Going beyond T2′ by ruling out fractions of an electron

Example 1: H₁₂⁻ as a straight chain with spacings 1.45 and 2.20 Å in turn (doublet), in 6-31G

H₁₂⁻, as a straight chain with spacings 1.45 and 2.20 Å in turn. Its nuclei are fixed at these points, in Å:
H1 0 0 −9.85
H2 0 0 −8.4
H3 0 0 −6.2
H4 0 0 −4.75
H5 0 0 −2.55
H6 0 0 −1.1
H7 0 0 1.1
H8 0 0 2.55
H9 0 0 4.75
H10 0 0 6.2
H11 0 0 8.4
H12 0 0 9.85
We keep all 13 electrons in 24 localized ROHF/6-31G orbitals of the doublet. They are 6 filled, 1 half filled, 5 empty valence and 12 outer.

H is the Hamiltonian in these orbitals, defined by its integrals rounded to doubles, and E₀ is its lowest doublet energy, in this finite basis and not the continuum. Energies are in millihartree, measured from the Hartree–Fock energy, rounded to −6.06561 hartree. Hartree–Fock means the solution that our iterations reach, which need not be the lowest. Bounds are proved, rounding errors included, and other numbers are only computed. The bounds are rounded outwards, and the windows between them come from the printed numbers, as do percentages. A solve can stop short of its optimum, usually by under 0.1 millihartree, so two solves of the same program can differ slightly.

A lower bound L comes from a semidefinite program that writes H − L as a sum of squares, plus terms that vanish at this electron number and spin. The P, Q and G conditions supply the squares O†O in which O is a sum of terms a_p a_q (P), of terms a†_p a†_q (Q), or of terms a†_p a_q and a constant (G). The T2′ condition supplies (C + u)†(C + u) + (C + v)(C + v)†, whose three-body parts cancel. Here C is a sum of cubic terms a†_p a_q a_r, and u and v are sums of single annihilators. We take the state with S_z = S, and use the terms of T2′ that change S_z by ½. The dual program minimizes the energy over one- and two-electron density matrices that give the vanishing terms a zero mean and no allowed square a negative one. No real state need have these relaxed density matrices.

An upper bound comes from a trial state, for which we try two or more choices of orbitals and starting point, suggested by a rough solve with T2′, and keep the most promising. Apart from the bound, we compute the state's second-order perturbation correction, from a random sample of its terms if there are too many to sum. After the rough solve, each solve starts near the trial state's density matrices or from an earlier solution, so a relaxed value that hardly affects the lower bound can stay too close to the trial state's.

A selected-CI trial state of about 1 million determinants in atom-centred orbitals gives E₀ ≤ −279.6, and second-order perturbation theory would lower its energy by 0.31. P, Q and G give E₀ ≥ −327.5, so the window between the bounds is 47.9 wide. Adding T2′ gives E₀ ≥ −296.5, a window of 16.9. The rest of T2′, and the T1 condition, whose C is a sum of terms a_p a_q a_r, would together add 12.1.

To see what the relaxed density matrices of T2′ still get wrong, we recombine the orbitals into orthonormal ones that each lie on one atom. Outer orbitals lie beyond the valence shells.
number | orbital | occupation in the trial state | relaxed
1 | s(H1) | 1.05 | 1.08
2 | s(H2) | 1.00 | 1.04
3 | s(H3) | 1.12 | 1.11
4 | s(H4) | 1.05 | 1.08
5 | s(H5) | 1.15 | 1.08
6 | s(H6) | 1.12 | 1.08
7 | s(H7) | 1.12 | 1.08
8 | s(H8) | 1.15 | 1.08
9 | s(H9) | 1.05 | 1.08
10 | s(H10) | 1.12 | 1.11
11 | s(H11) | 1.00 | 1.04
12 | s(H12) | 1.05 | 1.08
13 | outer(H1) | 0.00 | 0.01
14 | outer(H2) | 0.00 | 0.01
15 | outer(H3) | 0.00 | 0.01
16 | outer(H4) | 0.00 | 0.01
17 | outer(H5) | 0.00 | 0.01
18 | outer(H6) | 0.00 | 0.01
19 | outer(H7) | 0.00 | 0.01
20 | outer(H8) | 0.00 | 0.01
21 | outer(H9) | 0.00 | 0.01
22 | outer(H10) | 0.00 | 0.01
23 | outer(H11) | 0.00 | 0.01
24 | outer(H12) | 0.00 | 0.01

The number N_A of electrons in any set A of these orbitals has integer eigenvalues, so (N_A − k)(N_A − k − 1) ≥ 0 for every integer k. If N_A has the mean k + f, with 0 ≤ f < 1, this says that its variance is at least f(1 − f). That is a condition on the two-electron density matrix, but P, Q, G and T2′ don't always imply it. Where it fails, we let X be the sum of the most violated of these operators, and bound H − μX, which lies below H for μ ≥ 0. The bound is concave in μ, and its slope is minus the relaxed mean of X. So the first slope limits the gain, and the best μ is where that mean changes sign. We round the largest possible gains up.

Each of up to four rounds tests one or more sets that hold all the orbitals of an atom or a fragment. Later rounds skip those that were far from violated, but always keep the tightest. Each round also runs a local search over all sets from 300 random starts, but we list and use the set that this finds only if it is violated by at least 0.01, and by 15% more than the others. We start at the μ whose largest possible gain is about 45% of the distance from the bound to the trial energy with its second-order correction, and choose up to five more from the results so far and the distance that is left.

Round 1.
set | mean and variance in the trial state | relaxed | relaxed variance − f(1 − f)
A1 = {1, 13}, on H1 | 1.054, 0.241 | 1.085, 0.241 | 0.241 − 0.085·0.915 = 0.163
A2 = {2, 14}, on H2 | 0.999, 0.252 | 1.045, 0.270 | 0.270 − 0.045·0.955 = 0.227
A3 = {3, 15}, on H3 | 1.119, 0.279 | 1.115, 0.280 | 0.280 − 0.115·0.885 = 0.178
A4 = {4, 16}, on H4 | 1.049, 0.294 | 1.086, 0.278 | 0.278 − 0.086·0.914 = 0.199
A5 = {5, 17}, on H5 | 1.155, 0.308 | 1.087, 0.279 | 0.279 − 0.087·0.913 = 0.200
A6 = {6, 18}, on H6 | 1.122, 0.318 | 1.082, 0.274 | 0.274 − 0.082·0.918 = 0.199
A7 = {7, 19}, on H7 | 1.122, 0.318 | 1.082, 0.274 | 0.274 − 0.082·0.918 = 0.199
A8 = {8, 20}, on H8 | 1.155, 0.308 | 1.087, 0.279 | 0.279 − 0.087·0.913 = 0.200
A9 = {7–12, 19–24}, found by a search | 6.501, 0.263 | 6.500, 0.101 | 0.101 − 0.500·0.500 = −0.149
Take X = (N_A9 − 6)(N_A9 − 7), whose relaxed mean is −0.149.
μ | largest possible gain | E₀ ≥ | gain | relaxed mean of N_A9 | of X
50 | 7.5 | −290.7 | 5.8 | 6.50 | −0.078
100 | 14.9 | −289.1 | 7.4 | 6.50 | 0.028
78 | 11.7 | −289.2 | 7.3 | 6.50 | −0.023
92 | 13.8 | −289.0 | 7.5 | 6.50 | 0.004
We keep μ = 92, which leaves a window of 9.4.

Round 2, keeping what we have subtracted so far.
set | mean and variance in the trial state | relaxed | relaxed variance − f(1 − f)
A1 | 1.054, 0.241 | 1.076, 0.244 | 0.244 − 0.076·0.924 = 0.174
A2 | 0.999, 0.252 | 1.031, 0.261 | 0.261 − 0.031·0.969 = 0.231
A3 | 1.119, 0.279 | 1.106, 0.275 | 0.275 − 0.106·0.894 = 0.180
A4 | 1.049, 0.294 | 1.060, 0.278 | 0.278 − 0.060·0.940 = 0.222
A5 | 1.155, 0.308 | 1.119, 0.283 | 0.283 − 0.119·0.881 = 0.178
A6 | 1.122, 0.318 | 1.109, 0.303 | 0.303 − 0.109·0.891 = 0.206
A7 | 1.122, 0.318 | 1.109, 0.303 | 0.303 − 0.109·0.891 = 0.206
A8 | 1.155, 0.308 | 1.119, 0.283 | 0.283 − 0.119·0.881 = 0.178
A10 = {1, 2, 9–14, 21–24}, found by a search | 6.277, 0.219 | 6.379, 0.172 | 0.172 − 0.379·0.621 = −0.063
Take X = (N_A10 − 6)(N_A10 − 7), whose relaxed mean is −0.063.
μ | largest possible gain | E₀ ≥ | gain | relaxed mean of N_A10 | of X
64 | 4.1 | −288.8 | 0.2 | 6.36 | 0.071
35 | 2.3 | −287.9 | 1.1 | 6.35 | 0.003
We keep μ = 35, which leaves a window of 8.3.

Round 3, keeping what we have subtracted so far.
set | mean and variance in the trial state | relaxed | relaxed variance − f(1 − f)
A1 | 1.054, 0.241 | 1.074, 0.243 | 0.243 − 0.074·0.926 = 0.174
A2 | 0.999, 0.252 | 1.028, 0.265 | 0.265 − 0.028·0.972 = 0.238
A3 | 1.119, 0.279 | 1.116, 0.281 | 0.281 − 0.116·0.884 = 0.178
A4 | 1.049, 0.294 | 1.064, 0.280 | 0.280 − 0.064·0.936 = 0.220
A5 | 1.155, 0.308 | 1.121, 0.287 | 0.287 − 0.121·0.879 = 0.181
A6 | 1.122, 0.318 | 1.110, 0.304 | 0.304 − 0.110·0.890 = 0.206
A7 | 1.122, 0.318 | 1.110, 0.304 | 0.304 − 0.110·0.890 = 0.206
A8 | 1.155, 0.308 | 1.126, 0.292 | 0.292 − 0.126·0.874 = 0.182
A11 = {1–4, 13–16}, found by a search | 4.222, 0.183 | 4.281, 0.143 | 0.143 − 0.281·0.719 = −0.059
Take X = (N_A11 − 4)(N_A11 − 5), whose relaxed mean is −0.059.
μ | largest possible gain | E₀ ≥ | gain | relaxed mean of N_A11 | of X
60 | 3.6 | −286.8 | 1.1 | 4.23 | 0.016
27 | 1.6 | −286.9 | 1.0 | 4.25 | −0.016
45 | 2.7 | −286.7 | 1.2 | 4.24 | 0.001
We keep μ = 45, which leaves a window of 7.1.

Round 4, keeping what we have subtracted so far.
set | mean and variance in the trial state | relaxed | relaxed variance − f(1 − f)
A1 | 1.054, 0.241 | 1.061, 0.242 | 0.242 − 0.061·0.939 = 0.185
A2 | 0.999, 0.252 | 1.012, 0.255 | 0.255 − 0.012·0.988 = 0.243
A3 | 1.119, 0.279 | 1.109, 0.275 | 0.275 − 0.109·0.891 = 0.178
A4 | 1.049, 0.294 | 1.055, 0.286 | 0.286 − 0.055·0.945 = 0.234
A5 | 1.155, 0.308 | 1.133, 0.293 | 0.293 − 0.133·0.867 = 0.178
A6 | 1.122, 0.318 | 1.112, 0.309 | 0.309 − 0.112·0.888 = 0.210
A7 | 1.122, 0.318 | 1.119, 0.309 | 0.309 − 0.119·0.881 = 0.204
A8 | 1.155, 0.308 | 1.134, 0.295 | 0.295 − 0.134·0.866 = 0.179
A12 = {1–4, 11–16, 23, 24}, found by a search | 6.276, 0.218 | 6.327, 0.203 | 0.203 − 0.327·0.673 = −0.017
Take X = (N_A12 − 6)(N_A12 − 7), whose relaxed mean is −0.017.
μ | largest possible gain | E₀ ≥ | gain | relaxed mean of N_A12 | of X
180 | 3.1 | −2434.2 | −2147.5 | 12.84 | 40.115
130 | 2.3 | −719.4 | −432.7 | 11.88 | 29.718
120 | 2.1 | −433.3 | −146.6 | 9.96 | 23.737
110 | 1.9 | −319.6 | −32.9 | 6.53 | 3.428
99 | 1.7 | −300.5 | −13.8 | 6.39 | 0.911
82 | 1.4 | −291.4 | −4.7 | 6.35 | 0.292
No try gains enough to keep, so we stop.
The best μ is smaller than any of these, and could gain at most 1.4.

So the best try gives E₀ ≥ −286.7, and these inequalities have closed 58% of the window that T2′ left. Using T1 and the rest of T2′ instead does better, and gives −284.4 ≤ E₀ ≤ −279.6. We haven't combined the two.

Example 2: H₁₁²⁺ as a straight chain with spacing 1.75 Å (quartet), in 6-31G

The definitions and methods carry over from above, with every symbol now referring to this example.

H₁₁²⁺, as a straight chain with spacing 1.75 Å. Its nuclei are fixed at these points, in Å:
H1 0 0 −8.75
H2 0 0 −7
H3 0 0 −5.25
H4 0 0 −3.5
H5 0 0 −1.75
H6 0 0 0
H7 0 0 1.75
H8 0 0 3.5
H9 0 0 5.25
H10 0 0 7
H11 0 0 8.75
We keep all 9 electrons in 22 localized ROHF/6-31G orbitals of the quartet. They are 3 filled, 3 half filled, 5 empty valence and 11 outer.

H is the Hamiltonian in these orbitals, defined by its integrals rounded to doubles, and E₀ is its lowest quartet energy, in this finite basis and not the continuum. Energies are in millihartree, measured from the Hartree–Fock energy, rounded to −4.53364 hartree.

A selected-CI trial state of about 1 million determinants in localized orbitals gives E₀ ≤ −230.0, and second-order perturbation theory would lower its energy by 0.08. P, Q and G give E₀ ≥ −302.8, so the window between the bounds is 72.8 wide. Adding T2′ gives E₀ ≥ −253.7, a window of 23.7. The rest of T2′, and the T1 condition, whose C is a sum of terms a_p a_q a_r, would together add 14.5.

To see what the relaxed density matrices of T2′ still get wrong, we recombine the orbitals into orthonormal ones that each lie on one atom.
number | orbital | occupation in the trial state | relaxed
1 | s(H1) | 0.76 | 0.76
2 | s(H2) | 0.74 | 0.76
3 | s(H3) | 0.84 | 0.84
4 | s(H4) | 0.79 | 0.85
5 | s(H5) | 0.91 | 0.85
6 | s(H6) | 0.91 | 0.85
7 | s(H7) | 0.91 | 0.85
8 | s(H8) | 0.79 | 0.85
9 | s(H9) | 0.84 | 0.84
10 | s(H10) | 0.74 | 0.76
11 | s(H11) | 0.76 | 0.76
12 | outer(H1) | 0.00 | 0.00
13 | outer(H2) | 0.00 | 0.00
14 | outer(H3) | 0.00 | 0.00
15 | outer(H4) | 0.00 | 0.00
16 | outer(H5) | 0.00 | 0.00
17 | outer(H6) | 0.00 | 0.00
18 | outer(H7) | 0.00 | 0.00
19 | outer(H8) | 0.00 | 0.00
20 | outer(H9) | 0.00 | 0.00
21 | outer(H10) | 0.00 | 0.00
22 | outer(H11) | 0.00 | 0.00

Round 1.
set | mean and variance in the trial state | relaxed | relaxed variance − f(1 − f)
A1 = {1, 12}, on H1 | 0.758, 0.202 | 0.763, 0.204 | 0.204 − 0.763·0.237 = 0.023
A2 = {2, 13}, on H2 | 0.741, 0.315 | 0.757, 0.293 | 0.293 − 0.757·0.243 = 0.109
A3 = {3, 14}, on H3 | 0.846, 0.322 | 0.846, 0.251 | 0.251 − 0.846·0.154 = 0.121
A4 = {4, 15}, on H4 | 0.791, 0.266 | 0.852, 0.227 | 0.227 − 0.852·0.148 = 0.101
A5 = {5, 16}, on H5 | 0.908, 0.215 | 0.857, 0.235 | 0.235 − 0.857·0.143 = 0.112
A6 = {6, 17}, on H6 | 0.911, 0.218 | 0.850, 0.241 | 0.241 − 0.850·0.150 = 0.114
A7 = {7, 18}, on H7 | 0.908, 0.215 | 0.857, 0.235 | 0.235 − 0.857·0.143 = 0.112
A8 = {8, 19}, on H8 | 0.792, 0.266 | 0.852, 0.227 | 0.227 − 0.852·0.148 = 0.101
A9 = {9–11, 19, 21, 22}, found by a search | 2.344, 0.252 | 2.366, 0.146 | 0.146 − 0.366·0.634 = −0.086
Take X = (N_A9 − 2)(N_A9 − 3), whose relaxed mean is −0.086.
μ | largest possible gain | E₀ ≥ | gain | relaxed mean of N_A9 | of X
120 | 10.4 | −259.6 | −5.9 | 2.02 | 0.352
83 | 7.2 | −252.7 | 1.0 | 2.24 | 0.086
48 | 4.2 | −251.4 | 2.3 | 2.31 | −0.003
We keep μ = 48, which leaves a window of 21.4.

Round 2, keeping what we have subtracted so far.
set | mean and variance in the trial state | relaxed | relaxed variance − f(1 − f)
A1 | 0.758, 0.202 | 0.774, 0.200 | 0.200 − 0.774·0.226 = 0.025
A2 | 0.741, 0.315 | 0.767, 0.291 | 0.291 − 0.767·0.233 = 0.112
A3 | 0.846, 0.322 | 0.849, 0.252 | 0.252 − 0.849·0.151 = 0.124
A4 | 0.791, 0.266 | 0.854, 0.226 | 0.226 − 0.854·0.146 = 0.101
A5 | 0.908, 0.215 | 0.863, 0.235 | 0.235 − 0.863·0.137 = 0.117
A6 | 0.911, 0.218 | 0.858, 0.237 | 0.237 − 0.858·0.142 = 0.115
A7 | 0.908, 0.215 | 0.875, 0.220 | 0.220 − 0.875·0.125 = 0.111
A8 | 0.792, 0.266 | 0.847, 0.247 | 0.247 − 0.847·0.153 = 0.117
A10 = {1–3, 12, 13, 15}, found by a search | 2.344, 0.252 | 2.390, 0.147 | 0.147 − 0.390·0.610 = −0.091
Take X = (N_A10 − 2)(N_A10 − 3), whose relaxed mean is −0.091.
μ | largest possible gain | E₀ ≥ | gain | relaxed mean of N_A10 | of X
110 | 10.1 | −253.9 | −2.5 | 2.14 | 0.242
73 | 6.7 | −249.3 | 2.1 | 2.30 | 0.048
41 | 3.8 | −249.0 | 2.4 | 2.35 | −0.022
59 | 5.4 | −248.9 | 2.5 | 2.33 | 0.015
We keep μ = 59, which leaves a window of 18.9.

Round 3, keeping what we have subtracted so far.
set | mean and variance in the trial state | relaxed | relaxed variance − f(1 − f)
A1 | 0.758, 0.202 | 0.734, 0.218 | 0.218 − 0.734·0.266 = 0.023
A2 | 0.741, 0.315 | 0.760, 0.288 | 0.288 − 0.760·0.240 = 0.106
A3 | 0.846, 0.322 | 0.835, 0.278 | 0.278 − 0.835·0.165 = 0.140
A4 | 0.791, 0.266 | 0.845, 0.252 | 0.252 − 0.845·0.155 = 0.121
A5 | 0.908, 0.215 | 0.881, 0.219 | 0.219 − 0.881·0.119 = 0.114
A6 | 0.911, 0.218 | 0.866, 0.233 | 0.233 − 0.866·0.134 = 0.117
A7 | 0.908, 0.215 | 0.879, 0.222 | 0.222 − 0.879·0.121 = 0.116
A8 | 0.792, 0.266 | 0.846, 0.247 | 0.247 − 0.846·0.154 = 0.117
A11 = {10, 11}, found by a search | 1.497, 0.264 | 1.510, 0.199 | 0.199 − 0.510·0.490 = −0.051
Take X = (N_A11 − 1)(N_A11 − 2), whose relaxed mean is −0.051.
μ | largest possible gain | E₀ ≥ | gain | relaxed mean of N_A11 | of X
170 | 8.7 | −259.1 | −10.2 | 1.55 | 0.437
130 | 6.7 | −250.4 | −1.5 | 1.58 | 0.097
75 | 3.9 | −247.7 | 1.2 | 1.53 | 0.018
37 | 1.9 | −247.7 | 1.2 | 1.52 | −0.013
59 | 3.1 | −247.6 | 1.3 | 1.52 | 0.006
We keep μ = 59, which leaves a window of 17.6.

Round 4, keeping what we have subtracted so far.
set | mean and variance in the trial state | relaxed | relaxed variance − f(1 − f)
A1 | 0.758, 0.202 | 0.728, 0.221 | 0.221 − 0.728·0.272 = 0.023
A2 | 0.741, 0.315 | 0.762, 0.290 | 0.290 − 0.762·0.238 = 0.109
A3 | 0.846, 0.322 | 0.836, 0.279 | 0.279 − 0.836·0.164 = 0.142
A4 | 0.791, 0.266 | 0.844, 0.253 | 0.253 − 0.844·0.156 = 0.121
A5 | 0.908, 0.215 | 0.881, 0.220 | 0.220 − 0.881·0.119 = 0.115
A6 | 0.911, 0.218 | 0.868, 0.234 | 0.234 − 0.868·0.132 = 0.119
A7 | 0.908, 0.215 | 0.880, 0.222 | 0.222 − 0.880·0.120 = 0.116
A8 | 0.792, 0.266 | 0.837, 0.248 | 0.248 − 0.837·0.163 = 0.112
A12 = {1, 2}, found by a search | 1.497, 0.264 | 1.488, 0.200 | 0.200 − 0.488·0.512 = −0.050
Take X = (N_A12 − 1)(N_A12 − 2), whose relaxed mean is −0.050.
μ | largest possible gain | E₀ ≥ | gain | relaxed mean of N_A12 | of X
160 | 8.0 | −257.3 | −9.7 | 1.36 | 0.497
130 | 6.5 | −249.5 | −1.9 | 1.52 | 0.120
80 | 4.0 | −246.6 | 1.0 | 1.50 | 0.025
40 | 2.0 | −246.4 | 1.2 | 1.49 | −0.010
63 | 3.2 | −246.3 | 1.3 | 1.49 | 0.009
We keep μ = 63, which leaves a window of 16.3.

So the best try gives E₀ ≥ −246.3, and these inequalities have closed 31% of the window that T2′ left. Using T1 and the rest of T2′ instead does better, and gives −239.2 ≤ E₀ ≤ −230.0. We haven't combined the two.

Example 3: H₁₀⁻ as a straight chain with spacing 2.35 Å (doublet), in 6-31G

The definitions and methods carry over from above, with every symbol now referring to this example.

H₁₀⁻, as a straight chain with spacing 2.35 Å. Its nuclei are fixed at these points, in Å:
H1 0 0 −10.575
H2 0 0 −8.225
H3 0 0 −5.875
H4 0 0 −3.525
H5 0 0 −1.175
H6 0 0 1.175
H7 0 0 3.525
H8 0 0 5.875
H9 0 0 8.225
H10 0 0 10.575
We keep all 11 electrons in 20 localized ROHF/6-31G orbitals of the doublet. They are 5 filled, 1 half filled, 4 empty valence and 10 outer.

H is the Hamiltonian in these orbitals, defined by its integrals rounded to doubles, and E₀ is its lowest doublet energy, in this finite basis and not the continuum. Energies are in millihartree, measured from the Hartree–Fock energy, rounded to −4.52138 hartree.

A selected-CI trial state of about 1 million determinants in natural orbitals gives E₀ ≤ −493.6, and second-order perturbation theory would lower its energy by 1.9. P, Q and G give E₀ ≥ −572.6, so the window between the bounds is 79.0 wide. Adding T2′ gives E₀ ≥ −533.9, a window of 40.3. The rest of T2′, and the T1 condition, whose C is a sum of terms a_p a_q a_r, would together add 17.6.

To see what the relaxed density matrices of T2′ still get wrong, we recombine the orbitals into orthonormal ones that each lie on one atom.
number | orbital | occupation in the trial state | relaxed
1 | s(H1) | 1.03 | 1.07
2 | s(H2) | 1.05 | 1.12
3 | s(H3) | 1.11 | 1.10
4 | s(H4) | 1.13 | 1.08
5 | s(H5) | 1.16 | 1.08
6 | s(H6) | 1.16 | 1.08
7 | s(H7) | 1.13 | 1.08
8 | s(H8) | 1.11 | 1.10
9 | s(H9) | 1.05 | 1.12
10 | s(H10) | 1.03 | 1.07
11 | outer(H1) | 0.01 | 0.01
12 | outer(H2) | 0.01 | 0.01
13 | outer(H3) | 0.01 | 0.01
14 | outer(H4) | 0.01 | 0.01
15 | outer(H5) | 0.01 | 0.01
16 | outer(H6) | 0.01 | 0.01
17 | outer(H7) | 0.01 | 0.01
18 | outer(H8) | 0.01 | 0.01
19 | outer(H9) | 0.01 | 0.01
20 | outer(H10) | 0.01 | 0.01

Round 1.
set | mean and variance in the trial state | relaxed | relaxed variance − f(1 − f)
A1 = {1, 11}, on H1 | 1.035, 0.069 | 1.081, 0.109 | 0.109 − 0.081·0.919 = 0.035
A2 = {2, 12}, on H2 | 1.054, 0.114 | 1.129, 0.175 | 0.175 − 0.129·0.871 = 0.063
A3 = {3, 13}, on H3 | 1.112, 0.154 | 1.109, 0.154 | 0.154 − 0.109·0.891 = 0.057
A4 = {4, 14}, on H4 | 1.134, 0.181 | 1.092, 0.142 | 0.142 − 0.092·0.908 = 0.058
A5 = {5, 15}, on H5 | 1.165, 0.198 | 1.089, 0.135 | 0.135 − 0.089·0.911 = 0.054
A6 = {6, 16}, on H6 | 1.166, 0.198 | 1.089, 0.135 | 0.135 − 0.089·0.911 = 0.054
A7 = {7, 17}, on H7 | 1.133, 0.181 | 1.092, 0.142 | 0.142 − 0.092·0.908 = 0.058
A8 = {8, 18}, on H8 | 1.112, 0.154 | 1.109, 0.154 | 0.154 − 0.109·0.891 = 0.057
A9 = {1–5, 11–15}, found by a search | 5.500, 0.264 | 5.500, 0.070 | 0.070 − 0.500·0.500 = −0.180
Take X = (N_A9 − 5)(N_A9 − 6), whose relaxed mean is −0.180.
μ | largest possible gain | E₀ ≥ | gain | relaxed mean of N_A9 | of X
96 | 17.3 | −527.8 | 6.1 | 5.50 | 0.216
68 | 12.3 | −525.8 | 8.1 | 5.50 | −0.026
85 | 15.3 | −526.2 | 7.7 | 5.50 | 0.085
We keep μ = 68, which leaves a window of 32.2.

Round 2, keeping what we have subtracted so far.
set | mean and variance in the trial state | relaxed | relaxed variance − f(1 − f)
A1 | 1.035, 0.069 | 1.089, 0.115 | 0.115 − 0.089·0.911 = 0.034
A2 | 1.054, 0.114 | 1.108, 0.158 | 0.158 − 0.108·0.892 = 0.062
A3 | 1.112, 0.154 | 1.097, 0.142 | 0.142 − 0.097·0.903 = 0.054
A4 | 1.134, 0.181 | 1.069, 0.121 | 0.121 − 0.069·0.931 = 0.057
A5 | 1.165, 0.198 | 1.138, 0.182 | 0.182 − 0.138·0.862 = 0.063
A6 | 1.166, 0.198 | 1.138, 0.182 | 0.182 − 0.138·0.862 = 0.063
A7 | 1.133, 0.181 | 1.069, 0.121 | 0.121 − 0.069·0.931 = 0.057
A8 | 1.112, 0.154 | 1.097, 0.142 | 0.142 − 0.097·0.903 = 0.054
A10 = {7–10, 16–20}, found by a search | 4.342, 0.244 | 4.371, 0.090 | 0.090 − 0.371·0.629 = −0.143
Take X = (N_A10 − 4)(N_A10 − 5), whose relaxed mean is −0.143.
μ | largest possible gain | E₀ ≥ | gain | relaxed mean of N_A10 | of X
95 | 13.6 | −545.2 | −19.4 | 4.50 | 1.030
67 | 9.6 | −526.7 | −0.9 | 4.32 | 0.337
45 | 6.5 | −522.9 | 2.9 | 4.28 | 0.056
28 | 4.1 | −522.9 | 2.9 | 4.32 | −0.054
37 | 5.3 | −522.6 | 3.2 | 4.30 | −0.001
We keep μ = 37, which leaves a window of 29.0.

Round 3, keeping what we have subtracted so far.
set | mean and variance in the trial state | relaxed | relaxed variance − f(1 − f)
A1 | 1.035, 0.069 | 1.120, 0.139 | 0.139 − 0.120·0.880 = 0.033
A2 | 1.054, 0.114 | 1.112, 0.160 | 0.160 − 0.112·0.888 = 0.061
A3 | 1.112, 0.154 | 1.108, 0.150 | 0.150 − 0.108·0.892 = 0.054
A4 | 1.134, 0.181 | 1.073, 0.124 | 0.124 − 0.073·0.927 = 0.056
A5 | 1.165, 0.198 | 1.168, 0.199 | 0.199 − 0.168·0.832 = 0.059
A6 | 1.166, 0.198 | 1.132, 0.180 | 0.180 − 0.132·0.868 = 0.065
A7 | 1.133, 0.181 | 1.076, 0.132 | 0.132 − 0.076·0.924 = 0.062
A8 | 1.112, 0.154 | 1.067, 0.116 | 0.116 − 0.067·0.933 = 0.053
A11 = {4–7, 13, 15–18}, found by a search | 4.605, 0.291 | 4.458, 0.120 | 0.120 − 0.458·0.542 = −0.128
Take X = (N_A11 − 4)(N_A11 − 5), whose relaxed mean is −0.128.
μ | largest possible gain | E₀ ≥ | gain | relaxed mean of N_A11 | of X
95 | 12.2 | −538.1 | −15.5 | 4.46 | 0.816
66 | 8.5 | −523.0 | −0.4 | 4.43 | 0.263
43 | 5.6 | −519.9 | 2.7 | 4.44 | 0.036
26 | 3.4 | −520.2 | 2.4 | 4.45 | −0.050
We keep μ = 43, which leaves a window of 26.3.

Round 4, keeping what we have subtracted so far.
set | mean and variance in the trial state | relaxed | relaxed variance − f(1 − f)
A1 | 1.035, 0.069 | 1.103, 0.126 | 0.126 − 0.103·0.897 = 0.034
A2 | 1.054, 0.114 | 1.096, 0.148 | 0.148 − 0.096·0.904 = 0.061
A3 | 1.112, 0.154 | 1.131, 0.171 | 0.171 − 0.131·0.869 = 0.057
A4 | 1.134, 0.181 | 1.097, 0.152 | 0.152 − 0.097·0.903 = 0.064
A5 | 1.165, 0.198 | 1.131, 0.174 | 0.174 − 0.131·0.869 = 0.060
A6 | 1.166, 0.198 | 1.112, 0.164 | 0.164 − 0.112·0.888 = 0.065
A7 | 1.133, 0.181 | 1.092, 0.153 | 0.153 − 0.092·0.908 = 0.069
A8 | 1.112, 0.154 | 1.100, 0.147 | 0.147 − 0.100·0.900 = 0.057
A12 = {1–4, 11–14}, found by a search | 4.335, 0.245 | 4.427, 0.122 | 0.122 − 0.427·0.573 = −0.123
Take X = (N_A12 − 4)(N_A12 − 5), whose relaxed mean is −0.123.
μ | largest possible gain | E₀ ≥ | gain | relaxed mean of N_A12 | of X
89 | 11.0 | −551.6 | −31.7 | 4.52 | 1.271
58 | 7.2 | −525.3 | −5.4 | 4.41 | 0.487
38 | 4.7 | −519.1 | 0.8 | 4.37 | 0.149
24 | 3.0 | −518.2 | 1.7 | 4.39 | 0.000
We keep μ = 24, which leaves a window of 24.6.

So the best try gives E₀ ≥ −518.2, and these inequalities have closed 39% of the window that T2′ left. Using T1 and the rest of T2′ instead does better, and gives −516.3 ≤ E₀ ≤ −493.6. We haven't combined the two.